Band minimum with Rashba spin–orbit coupling, in a square lattice with plane group p4mm

A spin-½ particle in the infinite plane has H = p² + 0.3 p₁σy − 0.3 p₂σx + V, where p₁ and p₂ are the components of −i∇ along ∇x and across it (on the side of ∇y), and

V = 3 C₁ − C₂
C₁ = cos 2x cos y + cos x cos 2y
C₂ = cos 3x + cos 3y

Lengths are in units of a/2π and energies of (2πħ/a)²/2m, for a square of side a. Reciprocal vectors G = (h, j) have integer entries, and |G|² = h² + j². Bound its least energy E₁ over all Bloch vectors.

Bounds are rounded outwards (lower ones down, upper ones up), and squared distances are rounded up. Percentages come from the printed numbers.

Term by term V ≥ −(3×2 + 1×2) = −8, and subdividing the cell proves V ≥ v = −5.2. First bound E₀, the least energy of p² + V, whose eigenfunction is positive and so fully symmetric.

function | t = p² | mean square
f₁ = 1 | 0 | 1
f₂ = cos x cos y | 2 | 1/4
f₃ = cos 2x + cos 2y | 4 | 1
f₄ = cos 2x cos y + cos x cos 2y | 5 | 1/2
f₅ = cos 2x cos 2y | 8 | 1/4
f₆ = cos 3x + cos 3y | 9 | 1
f₇ = cos 3x cos y + cos x cos 3y | 10 | 1/2
f₈ = cos 4x + cos 4y | 16 | 1
f₉ = cos 3x cos 3y | 18 | 1/4
f₁₀ = cos 4x cos 2y + cos 2x cos 4y | 20 | 1/2
f₁₁ = cos 5x cos y + cos x cos 5y | 26 | 1/2

C₁f₁ = f₄
C₂f₁ = f₆
Vf₁ = 3 f₄ − f₆
C₁f₄ = (1/2) f₁ + (1/2) f₂ + (1/4) f₃ + (1/2) f₇ + (1/4) f₈ + (1/2) f₉ + (1/4) f₁₀
C₂f₄ = f₂ + f₅ + (1/2) f₁₀ + (1/2) f₁₁
Vf₄ = 1.5 f₁ + 0.5 f₂ + 0.75 f₃ − f₅ + 1.5 f₇ + 0.75 f₈ + 1.5 f₉ + 0.25 f₁₀ − 0.5 f₁₁

Orthogonal to f₁ and f₄, p² + V ≥ t + v ≥ 1 − 5.2 = −4.2. So E = −4.201 is a lower bound if the Schur complement of p² + V − E on f₁ and f₄ is nonnegative. Each other function lowers that by at most the product of its couplings over t + v − E, which leaves [[a, b], [b, c]], with
a = 4.201 − 1/8.001 ≥ 4.076
c = 4.6005 − 0.0625/1.001 − 0.5625/3.001 − 0.25/7.001 − 1.125/9.001 − 0.5625/15.001 − 0.5625/17.001 − 0.03125/19.001 − 0.125/25.001 ≥ 4.1127
b = 1.5
As a > 0 and ac ≥ b², E₀ ≥ −4.201. From above, f₁ + u f₄ has energy (3 u + 2.5 u²)/(1 + 0.5 u²), and u = −0.52 gives E₀ ≤ −0.778. More functions give −0.96512 ≤ E₀ ≤ −0.96511.

Without V the least energy is min [p² − 0.3 |p|] = −0.0225, so E₁ ≥ −5.2225. Multiplying the minimizing spinor plane wave by that eigenfunction gives E₁ ≤ E₀ − 0.0225 ≤ −0.9876. Completing squares, H = (p₁ + 0.15σy)² + (p₂ − 0.15σx)² − 0.045 + V. A gauge field, even a matrix one, can't bring the kinetic energy below that of the spinor's modulus, so this diamagnetic inequality gives E₁ ≥ E₀ − 0.045 ≥ −1.0102. Or give a share s of p² to the spin terms and the rest to V, and add the two parts' least energies. These rows include the best of s = 0.1, 0.2, …, 0.9:

s | spin part ≥ | lattice part ≥ | E₁ ≥
0.1 | −0.2250 | −1.0602 | −1.2852
0.3 | −0.0750 | −1.3121 | −1.3871

V's symmetries, with the spin turned to match, and time reversal leave 1/8 of the zone, a triangle with corners Γ = (0, 0), X = (1/2, 0) and M = (1/2, 1/2). Keep 354 spinor waves, and use H ≥ p² − 0.3 |p| − 5.2 on the rest, with |p| ≥ |G| − max |k|, in a Schur complement at energy 0.5, to get a lower matrix. Cut the domain into cells, and let μ be the lower matrix's least eigenvalue at k, which is at most the lowest band there. For any point c, μ − |k − c|² is concave in k, so its least value at the corners bounds the whole cell. With rounded entries, eight triangles give E₁ ≥ −0.9986:

corners | μ there | c | squared distance to c | least difference
Γ, (1/8, 0), (1/8, 1/8) | −0.9796, −0.9944, −0.9943 | (0.12, 0.06) | 0.0180, 0.0037, 0.0043 | −0.9986
(1/8, 0), (3/16, 1/16), (1/8, 1/8) | −0.9944, −0.9933, −0.9943 | (0.12, 0.06) | 0.0037, 0.0046, 0.0043 | −0.9986
(1/8, 0), (1/4, 0), (3/16, 1/16) | −0.9944, −0.9882, −0.9933 | (0.16, 0.02) | 0.0017, 0.0085, 0.0026 | −0.9967
(1/8, 1/8), (3/16, 1/16), (1/4, 1/8) | −0.9943, −0.9933, −0.9836 | (0.15, 0.1) | 0.0013, 0.0029, 0.0107 | −0.9962
(1/8, 1/8), (1/4, 1/8), (1/4, 1/4) | −0.9943, −0.9836, −0.9670 | (0.14, 0.12) | 0.0003, 0.0122, 0.0290 | −0.9960
(3/16, 1/16), (1/4, 0), (1/4, 1/8) | −0.9933, −0.9882, −0.9836 | (0.2, 0.05) | 0.0004, 0.0050, 0.0082 | −0.9937
(1/4, 0), X, (1/4, 1/4) | −0.9882, −0.9145, −0.9670 | (0.25, 0.08) | 0.0064, 0.0689, 0.0289 | −0.9959
(1/4, 1/4), X, M | −0.9670, −0.9145, −0.8128 | (0.32, 0.18) | 0.0098, 0.0648, 0.1348 | −0.9793

Ritz's value at about (0.150, 0), found by the bisection below, gives E₁ ≤ −0.994783. The slack is the distance to the best upper bound, as a share of E₀ − E₁ ≈ 0.0297. Now bisect the worst cell repeatedly, each half keeping its parent's bound if that is better. Here the corner values and distances aren't rounded.

method | E₁ ≥ | slack | time
diamagnetic | −1.0102 | 52% | –
sharing, s = 0.1 | −1.2852 | 978% | –
one triangle | −1.0358 | 138% | 0.2 s
eight triangles | −0.9983 | 12% | 2.4 s
30 triangles | −0.99512 | 1.1% | 8.1 s
120 triangles | −0.994802 | 0.064% | 32 s
500 triangles | −0.994787 | 0.013% | 120 s

So −0.994787 ≤ E₁ ≤ −0.994783. At Γ the band is at least −0.9796, so the minimum isn't there. The spin terms gain between 1.31 and 1.32 times what they do without V. At other couplings:

spin–orbit terms times | E₀ − E₁ | without V | a near-best k
0.5 | [0.0074, 0.0075] | 0.0056 | (0.07, 0.02)
1 | [0.0296, 0.0297] | 0.0225 | (0.15, 0)
1.5 | [0.0669, 0.0670] | 0.0506 | (0.23, 0)